The three lowest ³D° levels of O⁶⁺, with all forces screened at κ = 0.03

Two electrons move in continuous space around a fixed nucleus of charge 8. In atomic units,
H = p₁²/2 + p₂²/2 − 8exp(−0.03r₁)/r₁ − 8exp(−0.03r₂)/r₂ + exp(−0.03r₁₂)/r₁₂.
The ³D° sector has L = 2, odd parity and antisymmetry in the positions of 1 and 2. It has no s orbitals, so its continuum starts at E∞, the screened 2p energy of O⁷⁺. Enclose its lowest levels E₁ ≤ E₂ ≤ E₃, relative to the binding energies Bₖ = E∞ − Eₖ, taking the bound on E₄ from a homotopy.

Bounds and the final ranges are rounded outwards (lower ends down, upper ends up), but Ritz values along the path to the nearest. Gaps, shortfalls and margins come from the printed numbers, unless stated otherwise.

The start. Dropping exp(−0.03r₁₂)/r₁₂ leaves H(0), two electrons in −8exp(−0.03r)/r. Counting nodes in interval arithmetic gives −7.762233419 ≤ E∞ ≤ −7.762233418. Every other orbital with l ≥ 1 lies above −3.4, and twice that exceeds E∞, so below E∞ one electron stays in 2p. Screening raises a level by between 0 and 0.24:
orbital | Coulomb | screened ≥ | Coulomb + 0.24
3d | −3.55556 | −3.32026 | −3.31556
4d | −2.00000 | −1.76921 | −1.76000
5d | −1.28000 | −1.05486 | −1.04000
6d | −0.88889 | −0.67040 | −0.64889
7d | −0.65306 | −0.44216 | −0.41306
8d | −0.50000 | −0.29742 | −0.26000
9d | −0.39506 | −0.20148 | −0.15506
10d | −0.32000 | −0.13599 | −0.08000
Adding E∞, the lowest ³D° levels of H(0) are at least −11.0825 (2p3d), −9.5315 (2p4d), −8.8171 (2p5d), −8.4327 (2p6d), −8.2044 (2p7d), −8.0597 (2p8d), −7.9638 (2p9d) and −7.8983 (2p10d).

The homotopy. H(t) = H(0) + t exp(−0.03r₁₂)/r₁₂ increases with t, so a lower bound on a level holds for all later t. Each step picks a t at which level j is still under the known bound ρ on level j + 1, and bounds level j by Temple's inequality, Eⱼ ≥ ⟨H⟩ − σ²/(ρ − ⟨H⟩), for a function of 156 terms with variance σ². It starts from H(0)'s level 6, and rounds each bound down:
t | known | ⟨H(t)⟩ | σ² | new
1 | E₆ ≥ −8.0597 | −8.08434 | 2.74e-6 | E₅ ≥ −8.0845
1 | E₅ ≥ −8.0845 | −8.25755 | 3.54e-4 | E₄ ≥ −8.2596
So the index falls from 6 to 4, and that level's Ritz value at t = 1 is −8.2596.

The lowest Ritz values along the path, in the homotopy's space of 156 terms:
t | E₁ | E₂ | E₃ | E₄ | E₅
0 | −11.0824 | −9.5314 | −8.8171 | −8.4326 | −8.2043
0.25 | −10.8837 | −9.4216 | −8.7488 | −8.3871 | −8.1727
0.5 | −10.6906 | −9.3150 | −8.6826 | −8.3431 | −8.1421
0.75 | −10.5031 | −9.2115 | −8.6185 | −8.3006 | −8.1126
1 | −10.3214 | −9.1112 | −8.5565 | −8.2596 | −8.0843

Temple and Lehmann. Take the bound on E₄ as ρ = −8.2596. No level lies between E₃ and ρ, so (H − E₃)(H + 8.2596) ≥ 0. Any ψ with ⟨H⟩ < −8.2596 and variance σ² then gives E₃ ≥ ⟨H⟩ − σ²/(−8.2596 − ⟨H⟩). Temple's bound uses the third Rayleigh–Ritz function, and Lehmann's the function that maximizes the right-hand side, among
ψ = [Aw₂P(Ω) + Aw₁P(Ω − 2)] exp(−4r₁ − 1.8r₂) + Aw₂P(Ω − 2) exp(−6r₁ − 6r₂) − (1 ↔ 2),
where wⱼ = xⱼ + iyⱼ, A = w₁z₂ − z₁w₂, and each P(n) is any polynomial of degree n in r₁, r₂, r₁₂ (absent for n < 0). The table gives the Ritz upper bound, that function's variance, the two lower bounds, and the gap from Lehmann to Ritz.
Ω | terms | Ritz | σ² | Temple | Lehmann | gap/B₃ | seconds
1 | 4 | −3.78 | 27.8 | – | – | – | 0.05
2 | 12 | −8.3498 | 0.667 | −15.8 | −9.12 | 0.97 | 0.2
3 | 28 | −8.5364 | 0.0968 | −8.89 | −8.590 | 0.067 | 0.3
4 | 55 | −8.5548 | 0.0134 | −8.601 | −8.5580 | 0.0040 | 0.6
5 | 96 | −8.55643 | 0.00105 | −8.5600 | −8.55660 | 2.1e-4 | 2
6 | 154 | −8.5565181 | 5.82e-5 | −8.55672 | −8.5565258 | 9.7e-6 | 3
Up to Ω = 1 the Ritz value exceeds −8.2596, so no lower bound is given. Interval arithmetic certifies −8.5565258 ≤ E₃ ≤ −8.5565181, and the upper bound gives the scale B₃ ≈ 0.7943.

A certificate of 10 terms:
ψ = (1 + 0.175r₁₂ − 0.793r₂² − 0.134r₂r₁₂ + 0.228r₂³ + 0.0111r₂r₁₂²) Aw₂ exp(−4r₁ − 1.8r₂) + (0.101 − 0.0379r₂) Aw₁ exp(−4r₁ − 1.8r₂) + (2.39r₂ + 2.34r₁) Aw₂ exp(−6r₁ − 6r₂) − (1 ↔ 2)
has ⟨H⟩ ≈ −8.5246 and σ² ≈ 0.0200. Subtracting 0.0200/0.265 gives E₃ ≥ −8.601, which is 0.056 B₃ short of the upper bound. Refitting without each term in turn, with unrounded coefficients, multiplies the shortfall by 11, 2.0, 12, 1.7, 13, 1.4, 1.4, 1.2, 1.6, 1.4.

Where the slack in E₃ is. By quadrature, each range of the larger distance holds these shares of the Ritz function's probability and variance:
max(r₁, r₂) | probability at Ω = 5 | σ² at Ω = 2 | σ² at Ω = 5
below 0.2 | < 0.1% | 2.3% | 26.7%
0.2 to 1 | 3.8% | 71.0% | 42.5%
1 to 5 | 40.3% | 22.4% | 23.4%
5 to 10 | 55.8% | 4.3% | 7.0%
above 10 | 0.1% | < 0.1% | 0.4%

Level 2. The lower bound on E₃, rounded down, now serves as ρ = −8.557, with
ψ = [Aw₂P(Ω) + Aw₁P(Ω − 2)] exp(−4r₁ − 2.3r₂) + Aw₂P(Ω − 2) exp(−6r₁ − 6r₂) − (1 ↔ 2).
Ω | terms | Ritz | σ² | Temple | Lehmann | gap/B₂ | seconds
1 | 4 | −8.83 | 0.666 | −11.3 | −10.4 | 1.2 | 0.07
2 | 12 | −9.086 | 0.125 | −9.33 | −9.148 | 0.046 | 0.3
3 | 28 | −9.1096 | 0.0143 | −9.136 | −9.1125 | 0.0021 | 0.5
4 | 55 | −9.11109 | 9.36e-4 | −9.1128 | −9.11125 | 1.2e-4 | 0.9
5 | 96 | −9.1111590 | 3.98e-5 | −9.111231 | −9.1111673 | 6.2e-6 | 2
6 | 154 | −9.11116095 | 1.414e-6 | −9.1111636 | −9.11116148 | 3.9e-7 | 4
At Ω = 2, by the unrounded values, Lehmann gives up about 0.014 in ⟨H⟩ to cut σ² from 0.125 to 0.0389. So −9.11116148 ≤ E₂ ≤ −9.11116095, and the upper bound gives the scale B₂ ≈ 1.349.

A certificate of 9 terms:
ψ = (1 − 0.28r₂ + 0.08r₁₂ − 0.12r₁r₂ + 0.12r₁r₁₂ − 0.02r₁₂² − 0.13r₂³ + 0.067r₁r₂² − 0.066r₁r₂r₁₂) Aw₂ exp(−4r₁ − 2.3r₂) − (1 ↔ 2)
has ⟨H⟩ ≈ −9.10227 and σ² ≈ 0.00823. Subtracting 0.00823/0.54527 gives E₂ ≥ −9.1174, which is 0.0046 B₂ short of the upper bound. Refitted without each term in turn, the shortfall grows by factors of 55, 5.0, 2.0, 2.1, 2.2, 1.6, 150, 1.8, 1.8.

Uncertified moments of three trial functions for E₂, where a cusp is the mean logarithmic slope of ψ/A at contact:
function | Ritz, Ω = 2 | Lehmann, Ω = 2 | Ritz, Ω = 6
⟨r₁⟩ = ⟨r₂⟩ | 1.654 | 1.577 | 1.797
⟨r₁₂⟩ | 2.762 | 2.614 | 3.042
⟨1/r₁₂⟩ | 0.4627 | 0.5043 | 0.4234
cusp in r₁ (Kato's value: −4) | −4.070 | −4.013 | −4.000

Level 1. The lower bound on E₂, rounded down, now serves as ρ = −9.12, with
ψ = [Aw₂P(Ω) + Aw₁P(Ω − 2)] exp(−4r₁ − 3r₂) + Aw₂P(Ω − 2) exp(−6r₁ − 6r₂) − (1 ↔ 2).
Ω | terms | Ritz | σ² | Temple | Lehmann | gap/B₁ | seconds
0 | 1 | −10.128 | 0.690 | −10.82 | −10.82 | 0.27 | 0.05
1 | 4 | −10.306 | 0.0871 | −10.380 | −10.341 | 0.014 | 0.04
2 | 12 | −10.32087 | 0.00586 | −10.3258 | −10.3220 | 4.4e-4 | 0.2
3 | 28 | −10.321370 | 3.245e-4 | −10.32165 | −10.321456 | 3.4e-5 | 0.4
4 | 55 | −10.3213841 | 1.81e-5 | −10.321400 | −10.3213941 | 3.9e-6 | 0.8
5 | 96 | −10.3213845 | 2.08e-6 | −10.3213863 | −10.3213858 | 5.1e-7 | 2
So −10.3213858 ≤ E₁ ≤ −10.3213845, and the upper bound gives the scale B₁ ≈ 2.559.

A certificate of 8 terms:
ψ = (1 + 0.42r₂ + 0.19r₁₂ + 0.21r₂² − 0.089r₁r₂ + 0.088r₁r₁₂ − 0.029r₁₂² + 0.061r₂³) Aw₂ exp(−4r₁ − 3r₂) − (1 ↔ 2)
has ⟨H⟩ ≈ −10.320887 and σ² ≈ 0.00144. Subtracting 0.00144/1.200887 gives E₁ ≥ −10.32209, which is 2.8e-4 B₁ short of the upper bound. Refitted without each term in turn, the shortfall grows by factors of 130, 6.4, 11, 2.0, 3.5, 3.7, 2.5, 1.4.

What mattered for E₁. With the space at Ω = 4 restricted in one way at a time, the unrounded bounds lie this far from the unrounded Ritz value at Ω = 5, in units of B₁:
restriction | terms | Ritz above | Lehmann below
full space | 55 | 1.4e-7 | 3.7e-6
without exp(−6r₁ − 6r₂) | 45 | 3.5e-7 | 6.1e-6
no r₁₂ in P | 27 | 0.0014 | 0.0099
even powers of r₁₂ in P | 36 | 9.9e-5 | 0.0028
P linear in r₁₂ | 43 | 1.6e-5 | 3.5e-4
P quadratic in r₁₂ | 51 | 4.9e-7 | 1.7e-5
only the factor Aw₂ | 45 | 2.4e-7 | 4.7e-6

What the starting level buys:
start at t = 0 | steps in t | E₄ ≥ | margin over E₃'s upper bound, in B₃
E₄ ≥ −8.4327 | none | −8.4327 | 0.16
E₅ ≥ −8.2044 | 1 | −8.2597 | 0.37
E₆ ≥ −8.0597 | 1, 1 | −8.2596 | 0.37
E₇ ≥ −7.9638 | 1, 1, 1 | −8.2596 | 0.37
E₈ ≥ −7.8983 | 1, 1, 1, 1 | −8.2596 | 0.37

What follows. One unit of energy is about 27.211 eV, and the approximate values come from the lower ends. The last 2 columns show how far each lower bound falls short of the best upper one, divided by that level's scale.
k | Bₖ | ≈ Bₖ in eV | H(0) | Lehmann
1 | 2.5591510 to 2.5591524 | 69.6 | 0.30 | 5.1e-7
2 | 1.34892753 to 1.34892807 | 36.7 | 0.31 | 3.9e-7
3 | 0.7942846 to 0.7942924 | 21.6 | 0.33 | 9.7e-6
The fourth ³D° level is bound by at most 0.50.